Enclosing the natural occupation numbers of trans-stilbene

trans-Stilbene, C₁₄H₁₂, has the SMILES C(=C/c1ccccc1)\c1ccccc1, whose order numbers its heavy atoms. It is held planar, with these (y, z) in Å and their images under (y, z) → (−y, −z): C1 (−0.45, −0.50), C3 (0.19, 1.94), C4 (1.28, 2.83), C5 (1.09, 4.21), C6 (−0.20, 4.74), C7 (−1.30, 3.87), C8 (−1.11, 2.50). Hydrogens lie on the outer bisectors, with C–H = 1.09 Å. Ĥ is the Coulomb Hamiltonian of 6 of its 14 valence π electrons (90 electrons in all are frozen) in 10 orbitals: π₅² π₆² π₇² of Hartree–Fock (RHF) in 6-31G, and the 7 virtual π combinations closest to the STO-3G space. Its rounded integrals define a finite-basis problem, not the continuum one. Energies are in mEh, with totals counted from E(RHF) = −536.949 Eh. The Fock levels are π₅ −338, π₆ −338, π₇ −272 (16% each on C1 and C2), π₈ 151 (16% each on C1 and C2), π₉ 237, π₁₀ 237, π₁₁ 245 (17% each on C3 and C9), π₁₂ 344 (23% each on C1 and C2), π₁₃ 462 (9% each on C3 and C9) and π₁₄ 488 (12% each on C3 and C9). Percentages are uncertified weights of orbitals on atoms and, below, of vectors in excitations i → a of the RHF determinant (only the largest are listed).

ψ is the lowest of 2500 ¹Ag states (in C₂h), and n₁ ≥ … ≥ n₁₀ are the eigenvalues of its spin-summed one-electron density matrix. Given sharp floors L under its energy and β under the next level, bound them from the energies E and occupations of trial states φ: configuration interaction truncated by excitation rank. Bounds are rounded outwards. Widths are taken from the printed bounds; other table entries, intermediate steps and diagnostics use unrounded values.

As an exception, sums of occupations come from their rounded bounds. The margin (±) from Weyl's inequality is rounded up.

The second ¹Ag level (48% π₅ → π₈), rounded down, is β = 250. A verified Cholesky factorization of Ĥ − β plus a rank-one term proves that only ψ lies below it (this step needs the whole matrix, and is not timed below). A converged Temple bound gives L ≈ −44.0891. By Eckart, the angle between φ and ψ has sin²θ ≤ (E − L)/(β − L). Half of any orbital's occupation is a probability, sin²α, and no measurement separates two states by more than their angle, so α moves by at most θ. By min–max this holds for each n_k.

CISD lies 1.7481 above L, so θ ≤ arcsin √(1.7481/294.089) ≈ 0.07718. Its n₄ = 0.0313 has α = 0.1253, so ψ's lies between 2 sin²(0.1253 − θ) and 2 sin²(0.1253 + θ), in [0.004, 0.081]. Its n₃ = 1.9637 has α = 1.4357, so ψ's lies between 2 sin²(1.4357 − θ) and 2 sin²(1.4357 + θ), in [1.911, 1.994]. Weyl's inequality with the trace distance gives only n₄ = 0.0313 ± 0.155, which does not even prove it positive. The last column divides by the uncertified true n₄ = 0.0350.
φ | dimension | ms to find φ | E − L | θ ≤ | true θ (uncertified) | n₃ of φ | of ψ | n₄ of φ | of ψ | width/n₄
RHF | 1 | <0.1 | 44.1 | 0.398 | 0.24 | 2 | [1.700, 2] | 0 | [0, 0.300] | 8.6
CISD | 132 | 0.8 | 1.75 | 0.0772 | 0.037 | 1.9637 | [1.911, 1.994] | 0.0313 | [0.004, 0.081] | 2.2
CISDT | 596 | 18 | 1.31 | 0.0669 | 0.031 | 1.9630 | [1.918, 1.991] | 0.0318 | [0.007, 0.074] | 1.9
CISDTQ | 1514 | 290 | 0.0218 | 0.00861 | 0.0032 | 1.9595 | [1.9545, 1.9643] | 0.0349 | [0.0305, 0.0396] | 0.26
CISDTQ5 | 2246 | 1000 | 0.00770 | 0.00512 | 0.0018 | 1.9595 | [1.9565, 1.9623] | 0.0350 | [0.0323, 0.0378] | 0.16

With CISDTQ5's θ ≤ 0.00512:
occupation | φ's natural orbital | in φ | α | in ψ
n₁ | 99% π₇ | 1.9682 | 1.4443 | [1.9655, 1.9707]
n₂ | 100% π₅ | 1.9596 | 1.4281 | [1.9566, 1.9625]
n₃ | 99% π₆ | 1.9595 | 1.4279 | [1.9565, 1.9623]
n₄ | 99% π₉ | 0.0350 | 0.1327 | [0.0323, 0.0378]
n₅ | 100% π₁₀ | 0.0345 | 0.1318 | [0.0319, 0.0373]
n₆ | 99% π₈ | 0.0206 | 0.1016 | [0.0185, 0.0227]
n₇ | 98% π₁₁ | 0.0131 | 0.0810 | [0.0114, 0.0148]
n₈ | 94% π₁₂ | 0.0057 | 0.0532 | [0.0046, 0.0068]
n₉ | 98% π₁₃ | 0.0020 | 0.0317 | [0.0014, 0.0028]
n₁₀ | 94% π₁₄ | 0.0019 | 0.0311 | [0.0013, 0.0027]

The weak occupations, from n₄ on, add up to [0.101, 0.125], while 6 less the others gives [0.104, 0.122]. Between 0.02 and 1.98, a common rule for choosing active orbitals, lie n₁ to n₅, and n₆ remains undecided. Lowering L by 0.1 would widen n₄ to [0.025, 0.046], by 1 to [0.010, 0.073] and by 10 to [0, 0.193].